An acceptor in a spherical valence band in an exchange field

The Luttinger parameters are γ₁ = 1 and γ₂ = γ₃ = 0.25. With spin-3/2 matrices J, in effective atomic units, H = 0.8125p² − 0.25(p·J)² − J_z − 1/r. Enclose E, the lowest level with F_z = L_z + J_z = 3/2 and even parity, in the 3D continuum.

Bounds are rounded outwards (lower ones down, upper ones up). Gaps and percentages come from the printed numbers.

The bands' inverse masses are 0.5 and 1.5. At p = 0 the states J_z = 3/2, 1/2, −1/2, −3/2 have energies −1.5, −0.5, 0.5 and 1.5, so the lowest edge is E₀ = −1.5. The kinetic energy is ½p·Gp for a 12×12 matrix G, whose symmetric choice has eigenvalues 0 (×4), 1.25 (×6) and 2.25 (×2). The momenta commute, so ½iε_abc J_c can be added to G_ab for free, which makes them 0.5 (×10) and 3.5 (×2).

The kinetic energy is at least 0.25p², and the sector's lowest Coulomb level has n = 1, so E ≥ −1/(2·0.5·1²) − 1.5 ≥ −2.5000. From above, the trial function e^(−λr) with nℓ, m, spin = 1s, 0, 3/2 has ⟨H⟩ = 0.5λ² − λ − 1.5, and λ = 1 gives E ≤ −2.

To prove E ≥ ε, show that H − ε has no negative eigenvalue. For a share t of the kinetic energy, write H − ε = [t(p² + λ²)/2 − 1/r] + W. The bracket is diagonal in the Sturmians, which are Coulomb functions with the common exponent λ and ⟨1/r⟩ = 1. Its entries are tλn − 1, with n = radial nodes + ℓ + 1, so only the first few are negative. W is a sum of squares ‖Xψ‖². Projecting each Xψ on a few Sturmians can only lower it, and leaves a finite matrix (Bazley–Fox).

Take t = 0.49, λ = 1.7 and ε = −2.2081, so that W = ½p·(G − 0.49)p + diag(0.00005, 1.00005, 2.00005, 3.00005). Drop the last term, which is positive. Let c₁ to c₁₀ be ψ's coefficients on (nℓ, m, spin) = (1s, 0, 3/2), (2s, 0, 3/2), (3s, 0, 3/2), (3d, 2, −1/2), (3d, 1, 1/2), (3d, 0, 3/2), (4s, 0, 3/2), (4d, 2, −1/2), (4d, 1, 1/2), (4d, 0, 3/2). The bracket is nonnegative on all others, and on these it gives
  −0.167c₁² + 0.666c₂² + 1.499c₃² + 1.499c₄² + 1.499c₅² + 1.499c₆² + 2.332c₇² + 2.332c₈² + 2.332c₉² + 2.332c₁₀².
Projected on n ≤ 3, the term in p·(G − t)p adds
  0.3902(c₁ + (√2/3)c₂ − (√3/3)c₃ + 1.132c₄ − 1.132c₅ + (50√6/153)c₆ − (1/3)c₇ + 0.4622c₈ − 0.4622c₉ + 0.3268c₁₀)²
  + 0.4335(c₂ − (√2/2)c₇ + (50/51)c₈ − (50/51)c₉ + (25√2/51)c₁₀)²
  + 0.02020(c₄ − (50/101)c₅ + (25√2/101)c₆ + (√6/6)c₈ − 0.2021c₉ + 0.1429c₁₀)²
  + 0.01525(c₅ − 0.2341c₆ + (√6/6)c₉ − 0.09559c₁₀)²
  + 0.01189(c₆ + (√6/6)c₁₀)²
  + 0.01683(c₈ − (50/101)c₉ + (25√2/101)c₁₀)²
  + 0.01271(c₉ − 0.2341c₁₀)²
  + 0.009907(c₁₀)².
The sum has the diagonal 0.223, 1.19, 1.63, 2.02, 2.02, 1.76, 2.59, 2.85, 2.85, 2.60. Eliminating c₁₀ down to c₁ gives the pivots 2.60, 2.80, 2.73, 2.50, 1.75, 1.92, 1.83, 1.57, 0.968, 0.027. With no negative pivots, E ≥ −2.2081.

Now every square is projected on n ≤ N + 1 and ℓ ≤ max ℓ + 1. The upper bound is Rayleigh–Ritz's on n ≤ N, with its own λ, and both are checked in interval arithmetic.
N | max ℓ | functions | λ | t | lower | upper | gap/binding | seconds, given λ
1 | 0 | 1 | 1.7 | 0.47 | −2.20 | −2.000 | 0.34 | 0.09
2 | 1 | 2 | 1.6 | 0.48 | −2.126 | −2.000 | 0.21 | 0.1
3 | 2 | 6 | 1.6 | 0.47 | −2.106 | −2.079 | 0.046 | 0.09
5 | 4 | 18 | 1.6 | 0.46 | −2.0964 | −2.0899 | 0.011 | 0.1
7 | 5 | 34 | 1.6 | 0.46 | −2.0938 | −2.09133 | 0.0042 | 0.1
10 | 6 | 74 | 1.6 | 0.46 | −2.09259 | −2.09164 | 0.0016 | 0.1
14 | 7 | 122 | 1.6 | 0.46 | −2.09210 | −2.091725 | 6.3e-4 | 0.2
20 | 8 | 242 | 1.6 | 0.46 | −2.09189 | −2.091747 | 2.4e-4 | 0.3
28 | 10 | 442 | 1.6 | 0.46 | −2.091804 | −2.091750 | 9.1e-5 | 0.8
36 | 12 | 698 | 1.6 | 0.46 | −2.091778 | −2.091751 | 4.6e-5 | 2
The binding energy obeys 0.591751 ≤ E₀ − E ≤ 0.591778, and relative gaps use its lower end. The earlier lower bounds fall short of the best upper one by 69% (heaviest mass) and 20% (the worked projection).

Keeping only the lowest angular momenta, at N = 20 and the same λ, with t searched afresh:
max ℓ | its weight in ψ at N = 36 (uncertified) | lower | upper
0 | 0.9485 | −2.154 | −1.999
2 | 0.0512 | −2.09223 | −2.09109
4 | 2.6e-4 | −2.09189 | −2.091746
6 | 6.9e-7 | −2.09189 | −2.091747

The best Ritz function's moments (uncertified), with the first trial's in brackets, are ⟨1/r⟩ ≈ 1.24 (1.00), ⟨r⟩ ≈ 1.25 (1.50), ⟨p²⟩ ≈ 1.74 (1.00), ⟨J_z⟩ ≈ 1.47 (1.50) and ⟨J_z²⟩ ≈ 2.21 (2.25).

Varying the coefficient of −J_z:
coefficient of −J_z | E₀ | binding at least | at most
0 | 0 | 0.64926 | 0.64932
0.5 | −0.75 | 0.60987 | 0.60993
1 | −1.5 | 0.59175 | 0.59178
2 | −3 | 0.57349 | 0.57355
4 | −6 | 0.55805 | 0.55811

The sector's lowest level of H + gJ_z is concave in g, and its slope is the mean ⟨J_z⟩. So the chords between lower bounds at ±g and E ≤ −2.091751 enclose that mean.
g | lower at g | lower at −g | mean ≥ | ≤
0.3 | −1.651335 | −2.534700 | 1.4680 | 1.4765
0.03 | −2.047602 | −2.135977 | 1.4716 | 1.4742
0.003 | −2.087359 | −2.096196 | 1.464 | 1.482